Two-dimensional H₂⁺ at a bond length of 2.5, odd in x and z: finding a lower bound with a short, complete proof

An electron moves in the xz plane around two fixed nuclei on the z axis: A, of charge 1, at z = −1.25, and B, of charge 1, at z = 1.25. Its distances are a from A and b from B. E is the lowest level that is odd in x and z. In atomic units, without the constant Coulomb energy between A and B,
  H = −∇²/2 + V, with V = −1/a − 1/b.
A large variational calculation gives E ≈ −0.353087 (computed), and the continuum for this symmetry starts at 0. The task is to prove a lower bound without a basis set.

The configurations are |a − b| ≤ 2.5 ≤ a + b. Let c = (a² + b² − 6.25)/(2ab), the cosine of the angle between the directions to A and B. Also z = (a² − b²)/5. The lowest state is unique and has no nodes beyond those that its symmetry forces, so it is χ times a function of a and b that is symmetric in a and b, where χ = xz. As ∇²χ = 0, ∇²(χf) = χΔf, where Δf = ∇²f + 2∇χ·∇f/χ. Then
  |∇a|² = 1, |∇b|² = 1, ∇a·∇b = c, Δa = 5/(2az) + 5/a, Δb = 5/b − 5/(2bz).

The local energy of φ = χ exp(−S) is
  W = Hφ/φ = V + ΔS/2 − |∇S|²/2.
For any state ψ of this form, integration by parts gives ⟨ψ|H − W|ψ⟩ = ∫|∇ψ − ψ∇φ/φ|²/2 ≥ 0, so E ≥ inf W (Barta's inequality). Here S must be finite inside the region. It may have cusps, but no kink across a line, which would add a delta function to W. To be checked by hand, the proof must be short, so allow at most 20 terms in the numerator of W minus a constant, as one fraction in a and b. Limits are for ε → 0⁺. Proved bounds are rounded outwards.

A beam search adds simple terms to S one at a time, within that limit, with constants sized from the variational calculation. At each step it keeps up to three forms of S, judged by their gap to the computed E and the length of the numerator, and in all it tries only a few. The steps below retrace the winning form, and show in hindsight that all but the last fall short of the final bound. Each new term is compared with others that are picked afterwards, from those that do clearly worse, or from the best few of those that are too long for the search.

Start with S = α(a + b), for which
  W = 5α/(4az) − 5α/(4bz) + (5α − 2)/(2a) + (5α − 2)/(2b) − α² − α²c.
A search over simple configurations finds a few that bound inf W from above.
  At a = 2.5 − 0.5ε, b = 0.5ε (at B), εW tends to C₁ = 3α − 2, which must not be negative.
  At a = 1/ε + 2.5, b = 1/ε (far away, on the axis, on the side of B), W tends to W₁ = −2α².
So inf W ≤ W₁ + C₁ = −2α² + 3α − 2 = −7/8 − (4α − 3)²/8. Whatever the coefficients, that is at most −0.87.

Some candidates for a term βf, with all the coefficients optimized (computed):
  f | terms in the numerator | best β | inf W
  ln(a + b) | 15 | 0.63 | −0.41
  ab/(a + b) | 22 | 0.19 | −0.56
  ab | 19 | no gain (meaning under about 1% of what is left to gain)
  ab/(5 + ab) | 44 | 0.79 | −0.46
  (a − b)² | 16 | −0.025 | −0.60
The winning form has f = ln(a + b), for which Δf = 5/(2az(a + b)) − 5/(2bz(a + b)) + 5/(a(a + b)) + 5/(b(a + b)) − 2(1 + c)/(a + b)², so that S = α(a + b) + β ln(a + b).
The optimum has α ≈ 0.413 and β ≈ 0.634, and gives inf W ≈ −0.407. To leave room to round the coefficients, aim for E ≥ −0.41.

Round the coefficients to fractions one at a time, optimizing the rest again. Repeat with larger denominators, and keep the shortest proof found. With S = 21(a + b)/50 + 16 ln(a + b)/25,
  ∂S/∂a = 21/50 + 16/(25(a + b)) = (32 + 21a + 21b)/(50(a + b))
  ∂S/∂b = 21/50 + 16/(25(a + b)) = (32 + 21a + 21b)/(50(a + b))
  ΔS = 21/(20az) − 21/(20bz) + 21/(10a) + 21/(10b) + 8/(5az(a + b)) − 8/(5bz(a + b)) + 16/(5a(a + b)) + 16/(5b(a + b)) − 32(1 + c)/(25(a + b)²)
Multiply W + 0.41 by D = 20000ab(a + b)², which is positive, one part at a time:
  D(V + 0.41) = −20000a³ − 60000a²b − 60000ab² − 20000b³ + 8200a³b + 16400a²b² + 8200ab³
  DΔS/2 = −40000 − 52500a − 52500b + 25600a² + 51200ab + 25600b² + 21000a³ + 63000a²b + 63000ab² + 21000b³
  D|∇S|²/2 = 4ab(32 + 21a + 21b)² + (32 + 21a + 21b)²(−25 + 4a² + 4b²) + 4ab(32 + 21a + 21b)²
    = −25600 − 33600a − 33600b − 6929a² − 13858ab − 6929b² + 5376a³ + 16128a²b + 16128ab² + 5376b³ + 1764a⁴ + 7056a³b + 10584a²b² + 7056ab³ + 1764b⁴
  N = D(W + 0.41) = −14400 − 18900a − 18900b + 32529a² + 65058ab + 32529b² − 4376a³ − 13128a²b − 13128ab² − 4376b³ − 1764a⁴ + 1144a³b + 5816a²b² + 1144ab³ − 1764b⁴
W is lowest near a = 4.7, b = 2.2, so try simple squares, including some that are small there, along with factors that can't be negative in any configuration, and choose among them by linear programming:
  N = 5(25 + 48a + 48b)(7 − a − b)²(−2.5 + a + b) + 2(6 − a − b)²(68a² + 135ab + 68b²)/3 + (20 + 4099a² + 8192ab + 4099b²)(2.5 + a − b)(2.5 − a + b)/2 + 850 + a²/8 + 3ab + b²/8 + 3a³ + a²b + ab² + 3b³ + a⁴/6 + a³b/3 + 37a²b²/3 + ab³/3 + b⁴/6
In the final forms, every term is a product of squares and of factors that are nonnegative in the allowed ranges, so W ≥ −0.41 everywhere, and E ≥ −0.41.